Inner projections for two anyons with statistics parameter 1/3 in a trap, with inverse-quartic repulsion

Two anyons in a plane gain the phase exp(iπα), α = 1/3, on exchange, and their wavefunction vanishes at contact. They have H = ½(p₁² + p₂² + r₁² + r₂²) + V in oscillator units, with V = 30/r⁴ at distance r. E is the second level with relative angular momentum α and an unexcited centre of mass.

Bounds are rounded outwards (lower ones down, upper ones up). Gaps come from the printed numbers.

Write the state as f(r) times the free r^(1/3) exp(−r²/4). On f, H = 7/3 + K + V, and means ⟨…⟩ have the weight r^(5/3) exp(−r²/2). Here Krᵏ = k rᵏ − k(k + 2/3) rᵏ⁻², so Kr = −(5/3)/r + r, Kr² = −16/3 + 2r², Kr³ = −11r + 3r³ and Kr⁴ = −(56/3)r² + 4r⁴. Its levels are 0, 2, 4, 6, 8, … ⟨Krᵏ⟩ = 0 and ⟨r⟩ = μ = √2 Γ(11/6)/Γ(4/3) ≈ 1.489719 give ⟨r⁻¹⟩ = (3/5)μ, ⟨r²⟩ = 8/3, ⟨r³⟩ = (11/3)μ, ⟨r⁴⟩ = 112/9, ⟨r⁵⟩ = (187/9)μ, ⟨r⁶⟩ = 2240/27, ⟨r⁷⟩ = (4301/27)μ, ⟨r⁸⟩ = 58240/81, ⟨r⁹⟩ = (124729/81)μ, ⟨r¹⁰⟩ = 1863680/243, ⟨r¹¹⟩ = (4365515/243)μ and ⟨r¹²⟩ = 70819840/729.

Schwarz's inequality gives V ≥ |g⟩⟨g|/⟨g²/V⟩ for any g. Choosing g = (K − ε)f makes this weaker repulsion solvable: it lifts as many of K's levels above ε as the quadratic form G = ⟨fg⟩ + ⟨g²/V⟩ has negative directions. Try f = 1 − (3/8)r², with Kf = 2 − (3/4)r² and 1/V = r⁴/30:
⟨f²⟩ = ⟨1 − (3/4)r² + (9/64)r⁴⟩ = 1 − 2 + 7/4 = 3/4
⟨r⁴f²⟩ = ⟨r⁴ − (3/4)r⁶ + (9/64)r⁸⟩ = 112/9 − 560/9 + 910/9 = 154/3.
So G = (77/45)(ε − 2)² − (3/4)(ε − 2), negative from 2.000 to 2.438. Hence E − 7/3 ≥ 2.438.

At ε = 4.52, two of three levels must be lifted:
f = 1 − 0.3949r − 0.09321r² + 0.005456r³ + 0.009325r⁴
g ≈ 0.658167/r − 4.02288 + 1.33003r + 0.0608225r² − 0.00829312r³ − 0.004849r⁴ (used unrounded)
⟨fg⟩ ≈ −0.5725
⟨g²/V⟩ ≈ 0.2672;
f = 1 − 8.499r + 21.54r² − 19.15r³ + 4.312r⁴
g ≈ 14.165/r − 119.4 + 240.566r − 134.771r² + 29.108r³ − 2.24224r⁴ (used unrounded)
⟨fg⟩ ≈ −171.827
⟨g²/V⟩ ≈ 171.697.
G ≈ [[−0.3053, −0.00347], [−0.00347, −0.130]] is negative definite, so E − 7/3 ≥ 4.52. Bazley's projection on 2, 3, 4, 8 and 16 of K's eigenfunctions gives 4.000, 4.160, 4.312, 4.510 and 4.52266.

Building f from the first n of 1, r, r², …, with Rayleigh–Ritz in r, r², r³, …, encloses E − 7/3. Gaps are relative to V's shift of this level, about 2.52.
n | lower | upper | gap | time
3 | 3.99 | 8.71 | 187% | 10 ms
4 | 3.99 | 4.62 | 25% | 20 ms
6 | 4.5210 | 4.5294 | 0.33% | 20 ms
8 | 4.5218 | 4.5240 | 0.087% | 30 ms
12 | 4.523074 | 4.523137 | 0.0025% | 60 ms
16 | 4.523099 | 4.523114 | 0.00060% | 0.11 s
24 | 4.52310603 | 4.52310616 | 5.2×10⁻⁶% | 0.22 s
So 6.85643936 ≤ E ≤ 6.85643950.